Klein–Gordon levels of a spinless particle in the cut-off Coulomb potential, from both sides

In the continuum in two dimensions (ħ = c = 1, unit mass), (E − V)²ψ = (1 − ∇²)ψ with V = −1.2/(r + 10). Bound the lowest positive E for m = 0, |m| = 1 and |m| = 2. Errors are relative to the binding energy 1 − E.

Bounds are rounded outwards (lower ones down, upper ones up). Errors come from the printed numbers.

In each sector, and for any φ(r), completing a square gives 1 − ∇² ≥ M = 1 + φ′ + (2|m| + 1)φ/r − φ². A solution needs (E − V)² ≥ M somewhere, and V ≤ 0, so E ≥ inf L with L = V + √M. From above, a trial energy E < 1 is at or above the level once ⟨(E − V)²⟩ ≥ 1 + ⟨p²⟩ in some state, so any reduced radial function u gives E ≤ ⟨V⟩ + √(1 + ⟨p²⟩ − ⟨V²⟩ + ⟨V⟩²). From a simple start, and with coefficients from convex optimization, each step adds the term that does best and can be rounded and proved in interval arithmetic, with near ties going to the shorter formula. A few of the others, picked by rank, are compared with it, using unrounded and uncertified optima. The tables give L at a few radii, the lower bound's error, and the time to round and prove it. Errors are measured from the middle of a validated node count's interval.

Take m = 0.
1. With φ = 0.15, M = 0.15/r + 0.9775 and L ≥ 0.9211, tightest at r ≈ 3.3.
2. Adding e^(−0.2r) removes 95% of the error. That gain would be 94% as large with 1/(5 + r) and 47% with r/(20 + r). With φ = 0.234 − 0.225e^(−0.2r), M = 0.234/r + 0.945244 − 0.225e^(−0.2r)/r + 0.1503e^(−0.2r) − 0.050625e^(−0.4r) and L ≥ 0.93176, tightest at r ≈ 6.6.
3. Adding r/(100 + r²) removes 89% of the error. That gain would be 43% as large with r e^(−0.1r) and 13% with 1/(2 + r). With φ = 0.316 − 0.314e^(−0.2r) − 1.215r/(100 + r²), M = 0.316/r + 0.900144 − 0.314e^(−0.2r)/r + 0.261248e^(−0.2r) − 0.098596e^(−0.4r) − 2.43/(100 + r²) + 0.76788r/(100 + r²) − 0.76302r e^(−0.2r)/(100 + r²) + 0.953775r²/(100 + r²)² and L ≥ 0.932211, tightest at r ≈ 0.94, 4.7 and 11.
4. Adding e^(−2r) removes 33% of the error. That gain would be 83% as large with r e^(−5r) and 3.8% with 1/(10 + r). With φ = 0.314 − 0.31223e^(−0.2r) − 1.184r/(100 + r²) − 0.00177e^(−2r), φ′ + φ/r = 0.314/r + 0.062446(r − 5)e^(−0.2r)/r − 236.8/(100 + r²)² + 0.00177(2 − 1/r)e^(−2r) and L ≥ 0.932229, tightest at r ≈ 0.82, 4.8 and 11.
A node count gives 0.9322650 < E < 0.9322651.
step | L(0.6) | L(2.3) | L(5) | L(8.9) | L(20) | error | time
1 | 0.9947 | 0.9236 | 0.9237 | 0.9337 | 0.9525 | 16% | 10 ms
2 | 0.93375 | 0.93197 | 0.93189 | 0.93209 | 0.93953 | 0.75% | 70 ms
3 | 0.932340 | 0.932297 | 0.932215 | 0.932244 | 0.933258 | 0.080% | 0.2 s
4 | 0.932249 | 0.932307 | 0.932230 | 0.932248 | 0.93341 | 0.053% | 0.3 s
u = √r e^(−0.16r) has ⟨p²⟩ = 16/625 = 0.0256, ⟨V⟩ ≈ −0.07854 and ⟨V²⟩ ≈ 0.00650, so the root is about 1.01256 and E ≤ 0.9341 (2.7%). u = √r e^(−0.282√(r² + 64)) has ⟨p²⟩ ≈ 0.0248295, ⟨V⟩ ≈ −0.0799288 and ⟨V²⟩ ≈ 0.0066226, so the root is about 1.0122231 and E ≤ 0.932295 (0.044%). The Schrödinger level, near 0.932460 with its rest mass, is too high by about 0.29%.

Take |m| = 1.
1. With φ = 0.17, M = 0.51/r + 0.9711 and L ≥ 0.9505, tightest at r ≈ 8.4.
2. Adding e^(−0.1r) removes 94% of the error. That gain would be 98% as large with r/√(100 + r²). With φ = 0.24 − 0.192e^(−0.1r), M = 0.72/r + 0.9424 − 0.576e^(−0.1r)/r + 0.11136e^(−0.1r) − 0.036864e^(−0.2r) and L ≥ 0.95439, tightest at r ≈ 6.8 and 17.
3. Adding r/(5 + r) removes 82% of the error. That gain would be 94% as large with r e^(−0.2r). With φ = 0.106 − 0.106e^(−0.1r) + 0.1503r/(5 + r), M = 0.318/r + 0.988764 − 0.318e^(−0.1r)/r + 0.033072e^(−0.1r) − 0.011236e^(−0.2r) + 0.6012/(5 + r) − 0.0318636r/(5 + r) + 0.0318636r e^(−0.1r)/(5 + r) − 0.1503r/(5 + r)² − 0.02259009r²/(5 + r)² and L ≥ 0.954593, tightest at r ≈ 14.
A node count gives 0.9546368 < E < 0.9546369.
step | L(3) | L(6.3) | L(10) | L(16) | L(20) | error | time
1 | 0.9759 | 0.9521 | 0.9510 | 0.9553 | 0.9583 | 9.1% | 20 ms
2 | 0.95766 | 0.95441 | 0.95449 | 0.95440 | 0.95443 | 0.54% | 50 ms
3 | 0.954785 | 0.954605 | 0.954615 | 0.954612 | 0.954747 | 0.097% | 0.1 s
u = r^(3/2) e^(−0.17r) has ⟨p²⟩ = 0.0289, ⟨V⟩ ≈ −0.058938 and ⟨V²⟩ ≈ 0.003696, so the root is about 1.014237 and E ≤ 0.95530 (1.5%). u = r^(3/2) e^(−0.22√(r² + 64)) has ⟨p²⟩ ≈ 0.0290622, ⟨V⟩ ≈ −0.0596914 and ⟨V²⟩ ≈ 0.0037370, so the root is about 1.0143413 and E ≤ 0.954650 (0.029%).

Take |m| = 2. As V ≥ −1.2/r, N = ½ + √(4 − 1.44) ≈ 2.10000 gives E ≥ N/√(N² + 1.44) ≥ 0.8682 (308%).
1. With φ = 0.17, M = 0.85/r + 0.9711 and L ≥ 0.9657, tightest at r ≈ 14.
2. Adding e^(−0.1r) removes 94% of the error. That gain would be 99% as large with r/(25 + r²). With φ = 0.199 − 0.1665e^(−0.1r), M = 0.995/r + 0.960399 − 0.8325e^(−0.1r)/r + 0.082917e^(−0.1r) − 0.02772225e^(−0.2r) and L ≥ 0.96757, tightest at r ≈ 7.6 and 19.
3. Adding 1/(10 + r) removes 78% of the error. That gain would be 77% as large with r e^(−0.05r). With φ = 0.247 − 0.033e^(−0.1r) − 1.929/(10 + r), M = 1.235/r + 0.938991 − 0.165e^(−0.1r)/r + 0.019602e^(−0.1r) − 0.001089e^(−0.2r) − 9.645/(r(10 + r)) + 0.952926/(10 + r) − 0.127314e^(−0.1r)/(10 + r) − 1.792041/(10 + r)² and L ≥ 0.967657, tightest at r ≈ 11 and 23.
A node count gives 0.96768083 < E < 0.96768084.
step | L(6) | L(11) | L(17) | L(24) | L(30) | error | time
1 | 0.9799 | 0.9668 | 0.9661 | 0.9680 | 0.9697 | 6.1% | 20 ms
2 | 0.96771 | 0.96765 | 0.96759 | 0.96770 | 0.96812 | 0.34% | 60 ms
3 | 0.968017 | 0.967658 | 0.967667 | 0.967658 | 0.967679 | 0.074% | 0.1 s
u = r^(5/2) e^(−0.17r) has ⟨p²⟩ = 0.0289, ⟨V⟩ ≈ −0.046306 and ⟨V²⟩ ≈ 0.002284, so the root is about 1.014278 and E ≤ 0.96798 (0.93%). u = r^(5/2) e^(−0.21√(r² + 144)) has ⟨p²⟩ ≈ 0.02793884, ⟨V⟩ ≈ −0.04613489 and ⟨V²⟩ ≈ 0.00223585, so the root is about 1.01382021 and E ≤ 0.9676854 (0.014%).

Without the node counts, the best bounds above put the steps from one of these levels to the next between 0.02229 and 0.02243, and between 0.013007 and 0.013093.